⁹³Zr in the d5/2–s1/2–d3/2–g7/2 shell model with a Gaussian force, spin 1/2

⁹³Zr is modelled as three neutrons outside an inert ⁹⁰Zr core, in the finite basis of the orbits 1d5/2, 2s1/2, 1d3/2 and 0g7/2 at ε = 0, 1.2, 2 and 2.2 MeV. They interact only through the force v exp(−r₁₂²/(0.8 b)²), for oscillator orbitals of length b, with v = −32 MeV in spin singlets and 16 MeV in triplets. Bound E, the lowest of the 12 levels with spin I = 1/2.

Bounds are rounded outwards (lower ones down, upper ones up). Gaps come from the printed numbers, and each set of other percentages is rounded to sum to 100%, counting any unlisted rest.

Some diagonal elements of the interaction V, in MeV:
d5/2–d5/2, J = 0, 2, 4: −0.92, −0.18, −0.04
d5/2–s1/2, J = 2, 3: −0.48, 0.25
d5/2–d3/2, J = 1…4: 0.33, 0.04, 0.17, −0.66
s1/2–s1/2, J = 0: −1.03
s1/2–d3/2, J = 1, 2: 0.25, −0.24
d3/2–d3/2, J = 0, 2: −0.50, −0.07
Between J = 0 pairs in d5/2, s1/2, d3/2, g7/2, V ≈ [−0.92, −0.40, −1.02, −0.48; −0.40, −1.03, −0.33, −0.19; −1.02, −0.33, −0.50, −0.28; −0.48, −0.19, −0.28, −0.68].

Average over all determinants of (d5/2)³. Pair counts times means of the unrounded V are 3·(−0.144) for d5/2–d5/2. With Σε = 0, this centroid, taken without regard to spin, is −0.43.

H is the sum over 3 pairs of V + (ε₁ + ε₂)/2, whose lowest eigenvalues are at least −1.550 (J = 0), −0.733 (J = 2), −0.333 (J = 4) and 0.148 (J = 2). So E ≥ 3·(−1.550) ≥ −4.65. By Sasaki's bound one pair state holds at most (3 − 1)/2 = one pair, so filling the multiplets gives E ≥ 1·(−1.550) + 2·(−0.733) ≥ −3.02.

Minimizing ⟨H⟩ over two-body density matrices that obey necessary conditions gives a lower bound. Coupled to good angular momentum, the matrix has 94 entries, with ⟨I²⟩ = 3/4. D, Q and G require ⟨O†O⟩ ≥ 0 for O = aa, a†a† and a†a, and T1 and T2 require ⟨O†O + OO†⟩ ≥ 0 for a†a†a† and a†a†a, in blocks labelled by the rank of O. Where a row's optimum clearly violates a block not yet imposed, one is named.
conditions | blocks, largest size | E ≥ | gap | violated eigenvalue | time
D | 7, 8 | −3.22 | 135% | G(1): −0.25 | 40 ms
DQ | 14, 8 | −3.22 | 135% | G(1): −0.25 | 60 ms
DG | 15, 13 | −1.82 | 72% | T1(3/2): −0.045 | 0.1 s
DQG | 22, 13 | −1.82 | 72% | T1(3/2): −0.045 | 0.1 s
+T1 | 31, 28 | −1.81 | 72% | T2(5/2): −0.012 | 0.3 s
+T2 | 41, 89 | −1.76 | 70% | – | 3 s
From above, diagonalization (145 states, 50 ms) gives −0.21. So −1.76 ≤ E ≤ −0.21 MeV, with the lower bound from the +T2 row, whose own certificate isn't printed. Gaps to that upper bound are shares of 2.23 MeV, the depth of V's lowest eigenvalue.

In the trial state, the DQG certificate's squares make up its gap of 1.61 MeV (G 91%, D 9%). Of its 8 G blocks, these matter most. Listed, from unrounded values, are the lowest eigenvalue at the DQ optimum, the MeV lost if the block is dropped, its squares' value in the trial state, and the main transitions in its leading square.
block | eigenvalue | loss | value | transitions
(1) | −0.25 | 0.62 | 0.79 | 55% d3/2→d5/2, 14% g7/2→g7/2, 13% s1/2→s1/2
(3) | −0.23 | 0.17 | 0.47 | 34% g7/2→g7/2, 23% d3/2→d3/2, 13% g7/2→d3/2
(2) | −0.19 | 0.012 | 0.19 | 38% g7/2→d3/2, 28% g7/2→d5/2, 12% d3/2→d5/2

The orbits' occupations (uncertified), and the number of pairs in the fullest J = 0 state:
optimum | d5/2 | s1/2 | d3/2 | g7/2 | pairs
DQ | 1.99 | 0.34 | 0.32 | 0.36 | 2.40
DQG | 2.72 | 0.09 | 0.15 | 0.04 | 1.25
+T1 | 2.65 | 0.13 | 0.18 | 0.05 | 1.21
+T2 | 2.59 | 0.17 | 0.20 | 0.05 | 1.25
diagonalization | 1.88 | 0.97 | 0.12 | 0.03 | 0.94

With ⟨H⟩ ≤ −0.21 added, the last rung proves that the lowest state has, on average, 1.11 to 2.86 nucleons in d5/2, 0.00 to 1.56 in s1/2, 0.00 to 1.26 in d3/2 and 0.00 to 0.93 in g7/2. So d5/2 holds at least 0.14 fewer than the 3 of simple filling.